Magnetization curves of an Ising model on the hyperkagome lattice, with J₁, J₂, J₂′ and J₂″

The infinite hyperkagome lattice has sites (1,−1,−1), (2,0,−1), (−1,1,−1), (1,0,0), (0,1,0), (−1,2,0), (−1,−1,1), (0,0,1), (2,2,1), (0,−1,2), (2,1,2), (1,2,2), repeated with periods (4,0,0), (0,4,0) and (0,0,4), with metric R² = x² + y² + z². Each site has a spin σ = ±1, and H = Σ J σᵢσⱼ, counting each pair once, with couplings labelled by symmetry class.

class | R² | example | pairs per site
1 | 2 | (1,0,0) to (0,1,0) | 2
2 | 6 | (2,0,−1) to (0,1,0) | 2
2′ | 6 | (1,0,0) to (−1,−1,1) | 1
2″ | 6 | (0,1,0) to (2,2,1) | 1

Bound the least energy per site E₀ at each magnetization M from 0 to 1/4, for (J₁, J₂, J₂′, J₂″) = (3, 1, 1, 1).

With spatial averages M = ⟨σ⟩ and C = ⟨σᵢσⱼ⟩, the energy per site is E = 2J₁C₁ + 2J₂C₂ + J₂′C₂′ + J₂″C₂″. An inequality that holds in every state of a small cluster can be averaged over all the cluster's symmetry images. That makes it a linear constraint on these moments in any configuration, periodic or not. Below, a, b, c, … are the values on a cluster's sites, in order, and brackets give the classes of their pairs. Coexisting domains of two structures attain the chord between their points (M, E). Kanamori's method proves a chord to be E₀ by writing E minus the chord as a sum of nonnegative terms.

For (3, 1, 1, 1), E = 6C₁ + 2C₂ + C₂′ + C₂″. A search of periodic cells suggests these structures, with moments (M, C₁, C₂, C₂′, C₂″):
I: σ = −1 only where y ≡ 1 mod 2 (12-site cell); (0, −1/3, −1/3, −1/3, −1/3); E = −10/3
II: σ = −1 only at (1,2,−2), (0,3,−2), (3,1,−1), (−1,−2,0), (0,1,0), (3,2,0), (1,4,0), (−1,3,1), (0,−1,2), (−2,1,2), (1,2,2), (1,−1,3), (3,1,3), (1,3,3), (0,1,4), with periods (4,0,4), (0,4,4), (4,4,−4) (36-site cell); (1/6, −1/3, −1/3, 1/3, −1/3); E = −8/3
III: σ = −1 only at (2,0,−9), (1,3,−9), (2,0,−5), (3,1,−5), (1,3,−5), (2,1,−2), (0,3,−2), (3,1,−1), (−5,−2,0), (0,1,0), (3,10,0), (1,12,0), (−2,−2,1), (0,0,1), (3,3,1), (0,4,1), (3,7,1), (3,11,1), (1,−6,2), (1,−2,2), (−2,1,2), (2,1,2), (0,3,2), (1,0,4), (0,1,4), (−2,−2,5), (1,0,8), with periods (4,0,4), (0,4,4), (8,8,−8) (72-site cell); (1/4, −1/6, −1/2, 1/6, −1/3); E = −13/6

On the equilateral triangle a (1,0,0), b (3,−1,1), c (2,1,2) [all pairs in class 2″], ⟨(a+b+c)²⟩ = 3 + 6C₂″ ≥ 1, as the sum is odd, so L₁ = 1 + 3C₂″ ≥ 0.
On the triangle a (2,0,−1), b (1,0,0), c (0,1,0) [ab, bc in class 1; ac in 2], (a+b+c)² ≥ 1 gives L₂ = 1 + 2C₁ + C₂ ≥ 0.
On the tetrahedron a (1,0,0), b (0,1,0), c (−1,−1,1), d (0,0,1) [ab, ad, bd, cd in 1; bc in 2; ac in 2′], ⟨(a+b+c+d−1)²⟩ = 5 − 8M + 8C₁ + 2C₂ + 2C₂′ ≥ 1, so L₃ = 2 − 4M + 4C₁ + C₂ + C₂′ ≥ 0.
Chord I–II is exact, as E − (4M − 10/3) = (1/3)L₁ + L₂ + L₃ ≥ 0.
On a (0,−1,−2), b (1,−1,−1), c (−2,0,−1), d (2,0,−1), e (−1,1,−1), f (−1,−2,0), g (1,0,0), k (0,1,0), l (−1,2,0), m (−1,−1,1), o (0,0,1), p (0,−1,2), add these lines, whose means follow the arrows:
  −(a + c + d + f + l + p) − 2(b + e + m) − 4(g + k + o) → −24M
  3(gk + go + ko) + 2(bg + dg + ek + kl + mo + op) + ab + bd + ce + el + fm + mp → 27C₁
  ag + bo + ck + dk + eg + fo + gp + km + lo → 9C₂
  ad + bk + cl + eo + fp + gm → 6C₂′
  ac + af + cf → 3C₂″
Over 2¹² states the least sum is −15, so L₄ = 5 − 8M + 9C₁ + 3C₂ + 2C₂′ + C₂″ ≥ 0.
On a (2,1,−2), b (1,−1,−1), c (2,0,−1), d (3,1,−1), e (1,0,0), f (0,1,0), g (4,1,0), k (3,2,0), l (0,0,1), m (2,2,1), o (3,3,1), p (2,1,2), r (1,2,2), add:
  −(b + o) − 2(a + g) − 4(f + p) − 7(e + m) − 8(c + d + k) → −52M
  5(ce + ef + km + mp) + 4(cd + dk) + 2(ad + be + dg + el + mo + mr) + bc + fl + ko + pr → 44C₁
  4(cf + kp) + 2(ak + cg + de + dm) + bl + or → 18C₂
  bf + op → 2C₂′
  2(ep + fm) → 4C₂″
  2em − (fr + lp) → 0, in a further class 2‴, with R² = 6
  2(cm + ek) − 2(af + gp) → 0, in a further class 3, with R² = 8
  2fp − (er + lm) → 0, in a further class 3″, with R² = 8
Over 2¹³ states the least sum is −32, so L₅ = 16 − 26M + 22C₁ + 9C₂ + C₂′ + 2C₂″ ≥ 0.
On a (1,−1,−1), b (2,0,−1), c (−1,1,−1), d (1,0,0), e (0,1,0), f (−1,2,0), g (3,2,0), k (−1,−1,1), l (0,0,1), m (2,2,1), o (3,3,1), p (0,−1,2), r (2,1,2), s (1,2,2), t (0,3,2), u (2,0,3), v (3,1,3), w (1,3,3), add:
  −2(a + b + c + f + g + k + o + p + t + u + v + w) − 8(d + e + l + m + r + s) → −72M
  7(de + dl + el + mr + ms + rs) + 4(ad + bd + ce + ef + gm + kl + lp + mo + ru + rv + st + sw) + 2(ab + cf + go + kp + tw + uv) → 102C₁
  2(al + be + cd + dp + ek + fl + gr + mt + mv + os + rw + su) → 24C₂
  2(ae + cl + dk + mw + or + sv) − 2(bg + ft + pu) → 6C₂′
  2(dr + em + ls) → 6C₂″
Over 2¹⁸ states the least sum is −54, so L₆ = 9 − 12M + 17C₁ + 4C₂ + C₂′ + C₂″ ≥ 0.
Chord II–III is not proved: E − (6M − 394/105) = (19/105)L₁ + (5/14)L₃ + (19/70)L₄ + (3/35)L₅ + (1/70)L₆ ≥ 0 falls 3/35 short, at moments (5/21, −29/105, −41/105, 47/105, −1/3) for which no structure was found.

So in a field, with energy E − hM, M = 0 for 0 < h < 4. This leaves out the structures next to an unproved chord. A linear program at fixed M also bounds E₀, starting from the range that the one-site moment leaves each term alone (Fréchet's inequalities). The table gives its bound at the M of I, II and III as larger clusters are admitted, and the worst gap there, relative to the 10/3 by which I beats a random arrangement with the same M, which has E = 0.

M | 0 | 1/6 | 1/4 | gap
each term alone (Fréchet) | −10 | −20/3 | −5 | 200%
plus L on ≤ 3 sites | −16/3 | −13/3 | −23/6 | 60%
plus L on ≤ 4 sites | −10/3 | −8/3 | −7/3 | 5.0%
plus L on ≤ 12 sites | −10/3 | −8/3 | −7/3 | 5.0%
plus L on ≤ 13 sites | −10/3 | −8/3 | −9/4 | 2.5%
plus L on ≤ 18 sites | −10/3 | −8/3 | −9/4 | 2.5%

The searches whose results were kept took 1 s.